Exact dimer ground states of a spin-(½, ½, 1, 1, ½) chain with two dimers and a lone spin per cell

Each cell n ∈ ℤ has spins aₙ, bₙ, cₙ, dₙ and fₙ of lengths ½, ½, 1, 1 and ½ (ħ = 1), in that order. With Tₙ = aₙ + bₙ and Uₙ = cₙ + dₙ,

H = D + λV, D = Σₙ [0.5 Tₙ² + 0.5 Uₙ²], V = Σₙ [cₙ·Tₙ + fₙ·Uₙ₊₁ + aₙ₊₁·Uₙ].

Singlets on these dimers have energy 0. Bracket the range −λ₋ ≤ λ ≤ λ₊ in which no state is lower.

Bounds are rounded outwards (lower ones down, upper ones up), but values after ≈ are rounded to the nearest. Percentages come from the printed bounds.

If C is a spin, or a sum of spins, outside a dimer of total spin T, and has length at most ℓ, then −r T²/2 ≤ C·T ≤ ℓ T²/2, with r = 1 for ℓ = ½ and ℓ + 1 otherwise, the triplet being the worst case. H ≥ 0 as long as each dimer's term in D pays for its terms in λV.

For λ > 0, the terms of V, grouped by dimer, obey cₙ·Tₙ ≥ −2 Tₙ²/2 and (fₙ₋₁ + aₙ₊₁)·Uₙ ≥ −2 Uₙ²/2, so λ₊ ≥ 1/2. H is also the sum of the translates of

0.36 T₂² + 0.14 T₃² + 0.5 U₂² + λ[c₂·T₂ + f₁·U₂ + a₃·U₂],

which on f₁…b₃ first turns negative at |λ| = 0.5919 for total spin 0, 0.5919 for 1, 0.6449 for 2 and 0.9947 for 3 (and no sooner for any other), so λ₊ ≥ 0.591.

Any state with ⟨λV⟩ < 0 wins once |λ| > ⟨D⟩/|⟨V⟩|. Trial states that gained little or nothing are left out. As a product state that repeats every two cells, couple a₁ + b₁ (spin 1) with c₁ to a singlet, so that, for example, ⟨a₁·c₁⟩ = −1; likewise f₂ + a₄ with d₃; couple b₂ + d₂ (spin 3/2) with c₂ to total spin ½, pointing down, so that ⟨b₂·c₂⟩ = −5/6, ⟨c₂·d₂⟩ = −5/3, ⟨bᶻ₂⟩ = −5/18, ⟨dᶻ₂⟩ = −5/9 and ⟨cᶻ₂⟩ = 1/3; point f₁ up. Per cell this has ⟨D⟩ = 49/24 and ⟨V⟩ = −89/36, so λ₊ ≤ 147/178 ≈ 0.8258. The best state of a finite run, with singlets and unpolarized lone spins elsewhere, gives λ₊ ≤ 0.7815 on f₁…d₂ (total spin ½), 0.7316 on f₁…b₃ and 0.6325 on f₁…d₃ (0). Matrix-product states of bond dimension χ give λ₊ ≤ 0.47610/0.75440 ≤ 0.6311 (χ = 8), 1.0729/1.7361 ≤ 0.618 (χ = 16) and 1.1314/1.8463 ≤ 0.6128 (χ = 32). The shares printed above for f₁…b₃ are rounded, so its optimized bound below is higher. Sharing each term among its copies in a cluster, equally or optimally, gives these lower bounds on λ₊:

best cluster tried of each length | equal shares | optimized | short of 0.6128 by | time
c₁…d₂ | 0.4999 | 0.567 | 7.5% | 0.05 s
f₁…b₃ | 0.504 | 0.592 | 3.4% | 0.06 s
f₁…c₃ | 0.4999 | 0.597 | 2.6% | 0.2 s
d₁…c₃ | 0.4999 | 0.597 | 2.6% | 2 s

So 0.597 ≤ λ₊ ≤ 0.6128. The lower bound comes from the row f₁…c₃, and the upper from the state with χ = 32, by separate certificates that are not printed.

For λ < 0, the terms of −V, grouped by dimer, obey −cₙ·Tₙ ≥ −Tₙ²/2 and −(fₙ₋₁ + aₙ₊₁)·Uₙ ≥ −Uₙ²/2, so λ₋ ≥ 1.

As a product state that repeats every cell, couple b₁ + c₁ (spin 3/2) with d₁ to total spin ½, pointing up, so that ⟨b₁·d₁⟩ = −5/6, ⟨c₁·d₁⟩ = −5/3, ⟨bᶻ₁⟩ = 5/18, ⟨cᶻ₁⟩ = 5/9 and ⟨dᶻ₁⟩ = −1/3; point a₁, f₁ up. Per cell this has ⟨D⟩ = 11/9 and ⟨V⟩ = 1, so λ₋ ≤ 11/9 ≈ 1.2222. Finite runs give λ₋ ≤ 1.2072 on f₁…d₂ (total spin 3/2), 1.1244 on f₁…b₃ and 1.0835 on f₁…d₃ (2). Matrix-product states give λ₋ ≤ 1.4020/1.3590 ≤ 1.0317 (χ = 8) and 1.3624/1.3223 ≤ 1.0304 (χ = 16). Clusters give these lower bounds on λ₋:

best cluster tried of each length | equal shares | optimized | short of 1.0304 by | time
c₁…d₂ | 0.9999 | 1.014 | 1.6% | 0.04 s
c₁…f₂ | 0.9999 | 1.014 | 1.6% | 0.1 s
a₁…d₂ | 0.9999 | 1.0228 | 0.74% | 0.4 s
f₁…d₃ | 0.799 | 1.0255 | 0.48% | 2 s

So 1.0255 ≤ λ₋ ≤ 1.0304. The lower bound comes from the row f₁…d₃, and the upper from the state with χ = 16, by separate certificates that are not printed.